A strict-correlation bound on the ground state of three electrons hopping on 9 sites of a face-centred cubic lattice

A finite lattice model has three spin-polarized electrons, at most one per site. With coordinates in units of 1/√2, the sites are A (0,1,0), B (1,1,1), C (2,1,2), D (2,3,2), E (2,0,3), F (1,1,3), G (3,1,3), H (2,2,3), J (2,1,4). The screened pair energy 100 exp(−r/5)/r is rounded to w = 82, 53, 41, 34, 29, 25, 22, 18, 17 at squared distances r² = 1, 2, 3, 4, 5, 6, 7, 9, 10. An attraction −w to each of D, F and J (−120 on the site itself) gives the rounded site energies v = A −71, B −123, C −188, D −195, E −193, F −243, G −176, H −246, J −236. With n_i counting the particles on site i, the Hamiltonian is Ĥ = T + Σ v_i n_i + W, where W is the total repulsion and T hops with amplitude −t = −15 along the bonds AB, BC, CE, CF, CG, CH, DH, EF, EG, EJ, FH, FJ, GH, GJ, HJ. E₀ is its lowest eigenvalue.

Bounds are rounded outwards (lower ones down, upper ones up). Gaps come from the printed numbers.

The pair energies are
   B  C  D  E  F  G  H  J
A 82 34 25 22 29 18 22 17
B    82 41 41 53 34 41 29
C       53 82 82 82 82 53
D          29 41 41 82 34
E             82 82 53 82
F                53 82 82
G                   82 82
H                      82

Upper bounds. Without hopping, the best configuration (list of occupied sites) is DFJ, with repulsion 41 + 34 + 82 = 157 and site energy −674, so E₀ ≤ −517. A trial vector from diagonalizing 84 states gives E₀ ≤ −551.10, with ⟨n⟩ = A 0.0002, B 0.01, C 0.13, D 0.90, E 0.11, F 0.77, G 0.11, H 0.18, J 0.80 (rounding makes them total 3.01). Gaps are relative to the 34.10 that hopping gains.

Lower bounds. For any potential u, Ĥ = (T + Σ (v_i + u_i) n_i) + (W − Σ u_i n_i). The first part describes free fermions, and is at least the sum of its lowest filled levels, which are rounded down here. The second is classical, and is at least its minimum over the 84 configurations.
1. Take u = 0. The filled levels sum to −285.92 − 236.48 − 227.72 = −750.12. The classical minimum is 76, at ADE (tied with ADJ). So E₀ ≥ −674.12 (gap 361%).
2. Take u = −v, which leaves bare hopping. The filled levels sum to −61.32 − 18.81 − 11.08 = −91.21. The classical minimum is 157 − 674 = −517, at DFJ. So E₀ ≥ −608.21 (gap 167%).
3. Take the mean field of the trial occupations, Σ_{j≠i} w_ij ⟨n_j⟩, rounded and shifted: u = (0, 55, 115, 17, 112, 71, 106, 156, 62). The filled levels sum to −201.28 − 179.82 − 160.19 = −541.29. The classical minimum is 135 − 323 = −188, at BEH. So E₀ ≥ −729.29 (gap 523%).
4. Maximize over u, which is Kohn–Sham theory with the strictly correlated functional, and round: u = (0, 38, 103, 67, 100, 120, 95, 144, 117). The filled levels sum to −165.96 − 132.07 − 111.86 = −409.89. The classical minimum is 97 − 244 = −147, at AEH (tied with BEH, BHJ, CDJ, CHJ, DEH, DFG, DFJ and EFH). So E₀ ≥ −556.89 (gap 17%).

Before u is rounded, mixtures of the free ground states and of the classical minima share one density, A 0.01, B 0.05, C 0.18, D 0.88, E 0.13, F 0.65, G 0.12, H 0.23, J 0.75 (uncertified). The determinant of the filled levels is itself a trial state, with energy at most −547.9. The gap of 5.79 has two sources: the trial vector lies 1.43 above step 4's sum of levels and 4.36 above its classical minimum. Eight of the vector's likeliest configurations are
configuration | repulsion W | Σu | W − Σu above its minimum | probability
DFJ | 41 + 34 + 82 = 157 | 304 | 0 | 0.527
CDJ | 53 + 53 + 34 = 140 | 287 | 0 | 0.100
DFG | 41 + 41 + 53 = 135 | 282 | 0 | 0.082
FHJ | 82 + 82 + 82 = 246 | 381 | 12 | 0.058
DEJ | 29 + 34 + 82 = 145 | 284 | 8 | 0.046
DEF | 29 + 41 + 82 = 152 | 287 | 12 | 0.042
DHJ | 82 + 34 + 82 = 198 | 328 | 17 | 0.040
DFH | 41 + 82 + 82 = 205 | 331 | 21 | 0.035

Changing the hopping, with u optimized anew and each gap relative to that hopping's gain:
t | E₀ ≥, with u = 0 | E₀ ≥, best u | E₀ ≤ | gap
2 | −649.6 | −518.040 | −517.752 | 38%
5 | −652.2 | −523.15 | −521.68 | 31%
15 | −674.2 | −556.89 | −551.10 | 17%
50 | −823.2 | −746.32 | −722.22 | 12%
200 | −1695.3 | −1641.52 | −1622.63 | 1.7%